Bound states of a waveguide junction with three leads

· · ← A B C · ·
· · · D E F · ·
· G H I J K · ·
· · L M · N O ·
← P Q · · R S →
· T · · · · · ·

A to T are unit squares. Each arrow continues its row or column to infinity. With hard walls, bound the eigenvalues λₙ of −∇² below the continuum.

Bounds are rounded outwards (lower ones down, upper ones up). Gaps and binding energies come from the printed numbers.

The leads are 1 wide, so the continuum's edge is π² = 9.869604. Hersch's method gives each shared border its own number p, and adds p∫ψ² over that border to the energy on one side and −p∫ψ² on the other, which changes nothing in total. Each piece then separates into intervals with these Robin coefficients at their ends (∞ at walls), and λ₁ is at least the lowest piece's level. The table gives each interval's two coefficients and its ground state, with rounded constants and coordinates measured within the piece, and adds up the exact levels, each rounded down.

piece | x ends: ground state | y ends: ground state | level ≥
A | (2.82, −0.52): sin(0.682x + 0.24) | (−0.45, ∞): sin(1.22(1−y)) | 0.46 + 1.47 = 1.93
B | (0.52, 0.65): cos(1.03x − 0.47) | (−0.69, ∞): sin(0.935(1−y)) | 1.06 + 0.87 = 1.93
C | (−0.65, ∞): sin(0.990(1−x)) | (−0.66, ∞): sin(0.976(1−y)) | 0.97 + 0.95 = 1.92
D | (∞, −0.4): sin(1.26x) | (−0.05, 0.45): cos(0.576y + 0.087) | 1.59 + 0.33 = 1.92
E | (0.4, 0.68): cos(0.988x − 0.38) | (0.37, 0.69): cos(0.977y − 0.36) | 0.97 + 0.95 = 1.92
F | (−0.68, ∞): sin(0.949(1−x)) | (0.49, 0.66): cos(1.02y − 0.45) | 0.90 + 1.04 = 1.94
G | (∞, −2.83): sinh(2.81x) | (∞, ∞): sin(πy) | −7.90 + 9.86 = 1.96
H | (2.83, −1.37): sinh(1.30x + 0.49) | (0.65, ∞): sin(1.90(1−y)) | −1.68 + 3.61 = 1.93
I | (1.37, 0.04): cos(0.987x − 0.95) | (1.32, 0.05): cos(0.982y − 0.93) | 0.97 + 0.96 = 1.93
J | (−0.04, 0.37): cos(0.532x + 0.075) | (∞, −0.37): sin(1.29y) | 0.28 + 1.66 = 1.94
K | (−0.37, ∞): sin(1.29(1−x)) | (1.68, −0.49): sin(0.511y + 0.30) | 1.66 + 0.26 = 1.92
L | (∞, −0.26): sin(1.39x) | (1.91, −0.65): sin(0.114y + 0.060) | 1.91 + 0.01 = 1.92
M | (0.26, ∞): sin(1.72(1−x)) | (∞, −1.32): sinh(1.01y) | 2.96 − 1.03 = 1.93
N | (∞, 1.64): sin(2.21x) | (0.88, −1.68): cosh(1.72y + 0.57) | 4.88 − 2.95 = 1.93
O | (−1.64, ∞): sinh(1.48(1−x)) | (1, ∞): sin(2.03(1−y)) | −2.19 + 4.11 = 1.92
P | (2.82, −2): sinh(1.99x + 0.88) | (2.83, ∞): sin(2.43(1−y)) | −3.95 + 5.91 = 1.96
Q | (2, ∞): sin(2.29(1−x)) | (∞, −1.91): sinh(1.81y) | 5.23 − 3.28 = 1.95
R | (∞, −0.4): sin(1.26x) | (∞, −0.88): sin(0.593y) | 1.59 + 0.35 = 1.94
S | (0.4, 2.82): sin(1.39(1−x) + 0.46) | (∞, −1): y | 1.93
T | (∞, ∞): sin(πx) | (∞, −2.83): sinh(2.81y) | 9.86 − 7.90 = 1.96

The leads at A, P and S, with p = −2.82, have π² − 2.82² ≥ 1.91. So λ₁ ≥ 1.91.

Cutting off a lead 1.5 widths down with a Robin wall of coefficient κ leaves a tail that costs at least its threshold minus κ². So λₙ is at least the smaller of that and the cut region's n-th level, which finite elements bound by Lehmann–Goerisch. The same functions, with tails that decay at the rate κ, give upper bounds. Binding is the edge minus the upper bound.

n | κ | lower | upper | binding/edge | gap/binding
1 | 2.793 | 2.06546 | 2.06547 | 79.1% | 0.00013%
2 | 2.44 | 3.91141 | 3.91151 | 60.4% | 0.0017%
3 | 2.325 | 4.45901 | 4.45908 | 54.8% | 0.0013%
4 | 2.165 | 5.18029 | 5.18037 | 47.5% | 0.0017%
5 | 2.051 | 5.66073 | 5.66076 | 42.6% | 0.00071%
6 | 1.512 | 7.58240 | 7.58258 | 23.2% | 0.0079%
7 | 1.399 | 7.91126 | 7.91144 | 19.8% | 0.0092%
8 | 0.8192 | 9.19814 | 9.19832 | 6.80% | 0.027%
9 | 0.4818 | 9.63699 | 9.63730 | 2.35% | 0.13%

Neumann cuts at the arrows' tails leave level 10 at or above 9.912, so exactly nine levels lie below the edge. The maps give the trial probabilities in percent (uncertified), with the sign of ψ, or ± where both signs matter.

n = 1, with under 1% in the leads:
 ·  ·  4 10  3  ·
 ·  · 13 34 10  ·
<1  1  7 13  4  ·
 · <1  1  · <1 <1
<1 <1  ·  · <1 <1
<1  ·  ·  ·  ·  ·

n = 2, with under 1% in the leads:
  ·   ·  −1  −4  −2   ·
  ·   ·  +2  −4  −4   ·
 <1 +18 +30  +2  −1   ·
  · +16 +15   ·  <1  <1
 <1  +1   ·   ·  <1  <1
 <1   ·   ·   ·   ·   ·

n = 3, with 1% in the leads:
  ·   ·  −1  −1  <1   ·
  ·   ·  −1  <1  <1   ·
 <1  <1  <1  +1  +3   ·
  ·  <1  <1   · +26 +23
 <1  <1   ·   · +19 +24
 <1   ·   ·   ·   ·   ·

n = 4, with 1% in the leads:
  ·   · +18 +12  <1   ·
  ·   · +13 ±10 −12   ·
 <1  <1  <1 −13 −16   ·
  ·  <1  <1   ·  ±1  +1
 <1  <1   ·   ·  +1  +2
 <1   ·   ·   ·   ·   ·

n = 5, with under 1% in the leads:
  ·   ·  <1 +11 +13   ·
  ·   · −11  ±9 +11   ·
 <1  +7  ±9 −11  <1   ·
  · +12  +5   ·  <1  <1
 <1  +1   ·   ·  <1  <1
 <1   ·   ·   ·   ·   ·

n = 6, with 5% in the leads:
  ·   ·  +6  ±2  −4   ·
  ·   ·  ±2  ±1  ±2   ·
 <1  <1  −6  ±2  +6   ·
  ·  +7  ±1   ·  +1  <1
+32 +16   ·   ·  <1  −1
 +6   ·   ·   ·   ·   ·

n = 7, with 7% in the leads:
  ·   · −13  ±3  +4   ·
  ·   ·  ±4  ±2  ±3   ·
 <1  −2  +5  ±4 −14   ·
  ·  −2  −1   ·  −3  <1
+22  +5   ·   ·  <1  +2
 +4   ·   ·   ·   ·   ·

n = 8, with 11% in the leads:
  ·   ·  +1  +3  +5   ·
  ·   ·  ±1  −9  ±1   ·
 <1  ±1 +10  ±2  +6   ·
  ·  −9  ±1   · +15  ±2
 +4  −2   ·   ·  ±1 −15
 +1   ·   ·   ·   ·   ·

n = 9, with 31% in the leads:
  ·   · +10  ±1  +1   ·
  ·   ·  ±1  −7  +4   ·
 <1  +1  +4  ±1  ±2   ·
  ·  −7  ±1   ·  −9  ±1
 +2  −3   ·   ·  ±1 +12
 +1   ·   ·   ·   ·   ·